Whole electrons as constraints: triplet SiC as its bond stretches, (8e, 8o)

The bond length is set to r = 1.72, 3.4, 4.3 and 5.5 Å. At each point H is the Coulomb Hamiltonian of 8 electrons in the 8 active orbitals of a ³A₂ CASSCF/def2-TZVP solution, with 6 inner orbitals (4 a₁, 1 b₁, 1 b₂) kept full. The orbitals are instead those of ³B₁ at 1.72 Å. This finite model is defined by its integrals in double precision, and its lower bounds say nothing about the continuum.

The active orbitals are rotated to diagonalize their Löwdin population on one side of the bond, A (C), assigned to A if that exceeds ½, and made natural within each side. At 5.5 Å, A has orbitals 1, 2, 3 and 4 of these (C2v labels):
1 (a₁): C 2sσ
2 (a₁): C 2pσ
3 (b₂): C 2pπ
4 (b₁): C 2pπ
5 (a₁): Si 3sσ
6 (b₁): Si 3pπ
7 (a₁): Si 3pσ
8 (b₂): Si 3pπ

E(r) is H's lowest triplet eigenvalue, in millihartree (mEh) from −326.711 hartree, and the stretching energy is E(5.5 Å) − E(1.72 Å). Do the density-matrix lower bounds share out fractions of an electron, and what does it buy to forbid that?

Energy bounds are rounded outwards (lower ones down, upper ones up). The gaps and percentages that follow come from the printed numbers.

⟨H⟩ is linear in the one- and two-electron density matrices (the moments), so its minimum under conditions that every state obeys is a lower bound, here certified in interval arithmetic. The minimizing moments are called the optimum. With annihilators a, occupations n = a†a and their total N, ⟨B†B⟩ ≥ 0 for any linear combination B of monomials aa (D), a†a† (Q) or a†a (G). For aaa (T1) or a†aa (T2), the three-electron terms cancel in ⟨B†B + BB†⟩ ≥ 0. With S_z = S = 1, the sum rules are ⟨X(N↑ − 5)⟩ = ⟨X(N↓ − 3)⟩ = ⟨XS₊⟩ = 0 for X = 1 or a†a.

A count K, meaning a sum of occupations with integer coefficients, has integer eigenvalues, so ⟨(K − j)(K − j − 1)⟩ ≥ 0 for every whole j. This cut is linear in the moments. It says that if ⟨K⟩ has the fractional part f, then K's variance is at least f(1 − f), where G only asks for 0.

Full CI gives a numerically exact trial state Ψ, and a stretching energy of 144.139 mEh. Each lower bound below is followed by its gap to the trial energy, as a share of that. N_A counts the active electrons on A, and is listed by its mean and variance (rounded and uncertified). A ! marks a variance that no state could have.
r | E ≤ | N_A in Ψ | E ≥ by DQG | its N_A | E ≥ by DQG+T1+T2 | its N_A
1.72 Å | 0.167 | 4.379, 0.614 | −28.5 (20%) | 4.380, 0.541 | −1.497 (1.2%) | 4.379, 0.604
3.4 Å | 142.614 | 4.020, 0.057 | 125.78 (12%) | 4.057, 0.060 | 142.148 (0.32%) | 4.025, 0.057
4.3 Å | 144.289 | 4.002, 0.005 | 129.44 (10%) | 4.031, 0.007 ! | 144.222 (0.046%) | 4.003, 0.006
5.5 Å | 144.306 | 4.000, 0.000 | 130.01 (9.9%) | 4.024, 0.001 ! | 144.297 (0.0062%) | 4.000, 0.000
So at 5.5 Å, DQG shares the charge between the sides as no state or mixture of states could.

At 5.5 Å, Ψ has the leading weights |21102110⟩ 0.954, |01122110⟩ 0.023, |21100112⟩ 0.018, |21101102⟩ 0.0047 (digits are occupations), and the mean occupations 1.95, 1.00, 1.00, 0.05, 1.96, 1.00, 1.00, 0.05. The DQG optimum has 1.90, 0.98, 0.98, 0.16, 1.93, 0.99, 0.98, 0.08. A search over coefficients 0 and ±1 now adds, at first one at a time, cuts that are violated by over 0.001 (n with no arrow counts both spins). Each line describes the optimum under the cuts above it, only the first few are shown, and a sum marked ≈ was taken before rounding. From DQG, each line's cut is the best of up to six tried, except an opening one for N_A.

From DQG, where E ≥ 130.01:
K = N_A = n₁ + n₂ + n₃ + n₄ has the mean 1.897 + 0.985 + 0.984 + 0.159 ≈ 4.024 and, from its terms' variances and covariances, the variance 0.193 + 0.015 + 0.016 + 0.223 + 2(−0.003 − 0.002 − 0.179 + 0.015 − 0.027 − 0.028) ≈ 0.001, below 0.024×0.976 = 0.023 (in Ψ, 4.000 and 0.000). Imposing ⟨(K − 4)(K − 5)⟩ ≥ 0 gives E ≥ 130.38, with 2.6% of the gap closed.
K = n₁↑ + n₂↓ + n₃↓ + n₅↓ + n₈↓ − n₁↓ has the mean 1.476 and the variance 0.178, below 0.476×0.524 = 0.249 (in Ψ, 1.501 and 0.250). Imposing ⟨(K − 1)(K − 2)⟩ ≥ 0 gives E ≥ 130.89, with 6.2% of the gap closed so far.
K = n₁↓ + n₃ + n₄ + n₅↓ + n₈↓ − n₅↑ − n₈↑ has the mean 2.081 and the variance 0.032, below 0.081×0.919 = 0.074 (in Ψ, 2.021 and 0.028). Imposing ⟨(K − 2)(K − 3)⟩ ≥ 0 gives E ≥ 130.96, with 6.6% of the gap closed so far.
K = n₃↓ + n₆↓ + n₇↓ − n₂↑ − n₄↑ has the mean −0.077 and the variance 0.039, below 0.923×0.077 = 0.071 (in Ψ, −0.024 and 0.024). Imposing ⟨K(K + 1)⟩ ≥ 0 gives E ≥ 131.09, with 7.6% of the gap closed so far.
K = n₁↑ + n₂↓ + n₃↓ + n₄↓ + n₅↓ − n₅↑ has the mean 1.473 and the variance 0.212, below 0.473×0.527 = 0.249 (in Ψ, 1.498 and 0.252). Imposing ⟨(K − 1)(K − 2)⟩ ≥ 0 gives E ≥ 131.26, with 8.7% of the gap closed so far.

At 3.4 Å, the orbitals are 1 [C 2sσ, a₁], 2 [C 2pσ, a₁], 3 [C 2pπ, b₂], 4 [C 2pπ, b₁], 5 [Si 3sσ, a₁], 6 [Si 3pπ, b₁], 7 [Si 3pσ, a₁] and 8 [Si 3pπ, b₂], with the first 4 on A. Ψ has the leading weights |21102110⟩ 0.896, |22102100⟩ 0.032, |01122110⟩ 0.021, |21100112⟩ 0.017, and the mean occupations 1.95, 1.02, 1.00, 0.05, 1.95, 1.00, 0.98, 0.05. The DQG optimum has 1.89, 0.95, 0.97, 0.25, 1.92, 0.98, 0.95, 0.10.

From DQG, where E ≥ 125.78:
K = n₁↑ + n₃ + n₄ + n₆ has the mean 0.945 + 0.968 + 0.248 + 0.979 ≈ 3.140 and, from its terms' variances and covariances, the variance 0.052 + 0.032 + 0.259 + 0.024 + 2(−0.003 − 0.082 + 0.000 − 0.046 + 0.011 − 0.036) ≈ 0.055, below 0.140×0.860 = 0.120 (in Ψ, 3.024 and 0.028). Imposing ⟨(K − 3)(K − 4)⟩ ≥ 0 gives E ≥ 126.06, with 1.7% of the gap closed.
K = n₁↑ + n₃ + n₄ has the mean 2.145 and the variance 0.082, below 0.145×0.855 = 0.124 (in Ψ, 2.028 and 0.032). Imposing ⟨(K − 2)(K − 3)⟩ ≥ 0 gives E ≥ 126.45, with 4.0% of the gap closed so far.
K = n₁↓ + n₄↓ + n₅↑ + n₆↓ + n₇↓ − n₅↓ has the mean 1.526 and the variance 0.205, below 0.526×0.474 = 0.249 (in Ψ, 1.498 and 0.260). Imposing ⟨(K − 1)(K − 2)⟩ ≥ 0 gives E ≥ 126.73, with 5.6% of the gap closed so far.
K = n₁↓ + n₃↑ − n₁↑ has the mean 0.814 and the variance 0.128, below 0.814×0.186 = 0.151 (in Ψ, 0.843 and 0.135). Imposing ⟨K(K − 1)⟩ ≥ 0 gives E ≥ 127.08, with 7.7% of the gap closed so far.

The lower bounds after up to 108 such cuts each (at most 12 a round), with the share of each gap that the cut for N_A alone closes, and that all of them close (– if the search found none violated by over 0.001 at the start, or there was no gap):
r | DQG and cuts | N_A alone | all cuts | DQG+T1+T2 and cuts | N_A alone | all cuts
1.72 Å | −28.3 (20%) | – | 0.7% | −1.497 (1.2%) | – | –
3.4 Å | 127.76 (10%) | – | 12% | 142.148 (0.32%) | – | –
4.3 Å | 131.51 (8.9%) | 2.0% (E ≥ 129.73) | 14% | 144.222 (0.046%) | – | –
5.5 Å | 132.13 (8.4%) | 2.6% (E ≥ 130.38) | 15% | 144.297 (0.0062%) | – | –

At 5.5 Å, DQG with cuts (32 s, the whole search included) is still looser than DQG+T1+T2 without (13 s). In this orbital space the stretching energy is at least 130.01 − 0.167 = 129.843 mEh by DQG, and at least 144.297 − 0.167 = 144.13 by DQG+T1+T2.